Lowest level of a quantum-well structure with 200 meV barriers

In this cross-section the outer rectangles reach to infinity. The inner columns are 4, 6 and 3 nm wide, and the inner rows, from the top, 5, 8 and 8 nm high.

  1    2   [3]   4    5
  6   [7]  [8]  [9] [10]
 11   12  [13] [14]  15
 16  [17] [18] [19] [20]
 21   22   23   24   25

Brackets mark the well material, with V = 0 and effective mass m = 0.2. Elsewhere V = 200 meV and m = 0.22. Bound the lowest level E of −∇·c∇ + V in the plane, where c = (38.1/m) meV·nm², and its binding energy below the continuum of the quantum wells. Where is the coarse lower bound's slack?

Bounds, including those on the binding energy, are rounded outwards (lower ones down, upper ones up). Gaps and binding energies come from the printed bounds.

In meV and nm, c = 190.5 in the well and 173.2 outside. Motion along any one column or row costs at least that line's one-dimensional lowest level ε.

line | well widths | ε ≥
column 1, 6, 11, 16, 21 | no well | 200
column 2, 7, 12, 17, 22 | 5 nm and 8 nm | 18.5
column 3, 8, 13, 18, 23 | unbounded | 0
column 4, 9, 14, 19, 24 | 21 nm | 3.5
column 5, 10, 15, 20, 25 | 5 nm and 8 nm | 18.5
row 1, 2, 3, 4, 5 | 6 nm | 28.7
row 6, 7, 8, 9, 10 | unbounded | 0
row 11, 12, 13, 14, 15 | 9 nm | 15.3
row 16, 17, 18, 19, 20 | unbounded | 0
row 21, 22, 23, 24, 25 | no well | 200

The outermost lines put the continuum's edge between 18.5273 and 18.5274. With ε as the potential along the other axis, and the smaller c throughout, the adiabatic bound is E ≥ 8.2 by columns and 9.7 by rows. Hard walls around a 9×21 nm rectangle give E ≤ 190.5×58π²/3969 ≤ 27.5, too high to show binding.

Hersch's method gives each shared border its own number p, and adds p∫ψ² over that border to the energy on one side and −p∫ψ² on the other, which changes nothing in total. Each rectangle then separates into intervals with these Robin coefficients at their ends (c∂ψ/∂n + pψ = 0), and E is at least the lowest rectangle's level. The table gives each interval's two coefficients and its ground state, with rounded constants and coordinates measured within the rectangle, and adds up the exact levels, each rounded down.

rectangle | x ends: ground state | y ends: ground state | level ≥
1 | (open, −84): exp(0.485x) | (−158, open): exp(−0.912y) | 200 − 40.8 − 144.2 = 15.0
2 | (84, −136): cosh(0.786x + 0.72) | (−116, open): exp(−0.670y) | 200 − 107.0 − 77.7 = 15.3
3 | (136, 124): sin(0.361x + 0.47) | (−46, open): exp(−0.241y) | 24.8 − 11.2 = 13.6
4 | (−124, 18): cosh(0.730(3−x) + 0.14) | (−126, open): exp(−0.728y) | 200 − 92.2 − 91.7 = 16.1
5 | (−18, open): exp(−0.104x) | (−178, open): exp(−1.03y) | 200 − 1.9 − 183.0 = 15.1
6 | (open, −194): exp(1.12x) | (156, 158): sin(0.446(5−y) + 0.45) | 200 − 217.4 + 34.3 = 16.9
7 | (194, −56): sinh(0.249x + 0.25) | (78, 116): sin(0.371(5−y) + 0.55) | −11.9 + 26.2 = 14.3
8 | (56, 22): cos(0.229x − 0.91) | (−10, 46): sin(0.138(5−y) + 0.52) | 10.0 + 3.6 = 13.6
9 | (−22, 60): sin(0.158(3−x) + 0.47) | (−8, 126): sin(0.213(5−y) + 0.31) | 4.7 + 8.6 = 13.3
10 | (−60, open): exp(−0.315x) | (104, 178): sin(0.415(5−y) + 0.42) | −18.9 + 32.7 = 13.8
11 | (open, −88): exp(0.508x) | (−156, −156): cosh(0.902y − 3.6) | 200 − 44.8 − 141.0 = 14.2
12 | (88, −158): cosh(0.913x + 0.63) | (−80, −78): cosh(0.477(8−y) − 1.8) | 200 − 144.3 − 39.5 = 16.2
13 | (158, 20): sin(0.271x + 0.32) | (−10, 10): exp(−0.0525y) | 13.9 − 0.6 = 13.3
14 | (−20, 142): sin(0.284(3−x) + 0.36) | (−16, 8): cosh(0.0992(8−y) + 0.45) | 15.3 − 1.9 = 13.4
15 | (−142, open): exp(−0.820x) | (−108, −104): cosh(0.626(8−y) − 1.9) | 200 − 116.5 − 68.0 = 15.5
16 | (open, −186): exp(1.07x) | (126, 156): sin(0.303(8−y) + 0.32) | 200 − 199.8 + 15.8 = 16.0
17 | (186, −40): sinh(0.0816x + 0.084) | (182, 80): sin(0.283y + 0.29) | −1.3 + 15.2 = 13.9
18 | (40, 6): cos(0.175x − 0.87) | (180, 10): sin(0.202y + 0.21) | 5.8 + 7.7 = 13.5
19 | (−6, 24): cos(0.158x + 0.20) | (180, 16): sin(0.215y + 0.22) | 4.7 + 8.8 = 13.5
20 | (−24, open): exp(−0.126x) | (178, 108): sin(0.295y + 0.31) | −3.1 + 16.5 = 13.4
21 | (open, −128): exp(0.739x) | (open, −126): exp(0.728y) | 200 − 94.7 − 91.7 = 13.6
22 | (128, −18): sin(0.208x + 0.27) | (open, −182): exp(1.05y) | 200 + 7.5 − 191.3 = 16.2
23 | (18, 0): cos(0.119(6−x)) | (open, −180): exp(1.04y) | 200 + 2.4 − 187.1 = 15.3
24 | (0, 14): cos(0.158x) | (open, −180): exp(1.04y) | 200 + 4.3 − 187.1 = 17.2
25 | (−14, open): exp(−0.0808x) | (open, −178): exp(1.03y) | 200 − 1.2 − 183.0 = 15.8

Hence E ≥ 13.3, set by rectangles 9 and 13. Subdividing tightens this. Each row below uses the optimal p on its grid for the lower bound, and Rayleigh–Ritz with piecewise biquadratic functions for the upper one. Those end in exponential tails.

parts per inner side | per open side | numbers p | lower | upper | gap/binding | time
1 | 1 | 40 | 13.59 | 15.37 | 41% | 20 ms
2 | 2 | 180 | 13.92 | 14.36 | 10% | 30 ms
4 | 4 | 760 | 14.13 | 14.25 | 2.8% | 0.1 s
8 | 8 | 3120 | 14.200 | 14.230 | 0.70% | 0.7 s
16 | 17 | 13284 | 14.2209 | 14.2281 | 0.17% | 7.0 s

It binds by 4.2992 to 4.3065 meV (the table divides by the first), where the adiabatic bound allows 8.9 and the certificate 5.3.

With undivided rectangles, the best p makes all 25 levels equal, and their Lagrange multipliers act as probabilities. On the best trial state the 25 inequalities have a total slack of 14.2281 − 13.59 ≈ 0.64. The shares, uncertified, are:

rectangle | multiplier | trial probability | slack
18 | 24.9% | 27.2% | 9.4%
13 | 25.5% | 25.8% | 6.4%
19 | 12.5% | 13.0% | 12.6%
20 | 12.6% | 10.0% | 13.7%
14 | 9.2% | 8.9% | 5.9%
8 | 6.5% | 6.6% | 4.1%
17 | 3.3% | 3.1% | 4.9%
9 | 2.0% | 2.1% | 1.6%
3 | 1.1% | 1.0% | 1.4%
7 | 0.7% | 0.5% | 1.2%
15 | 0.5% | 0.5% | 25.7%
10 | 0.5% | 0.5% | 1.8%
12 | 0.3% | 0.4% | 8.5%
4 | 0.1% | 0.1% | 1.6%
2 | <0.1% | <0.1% | 0.9%
the other ten together | 0.3% | 0.3% | 0.3%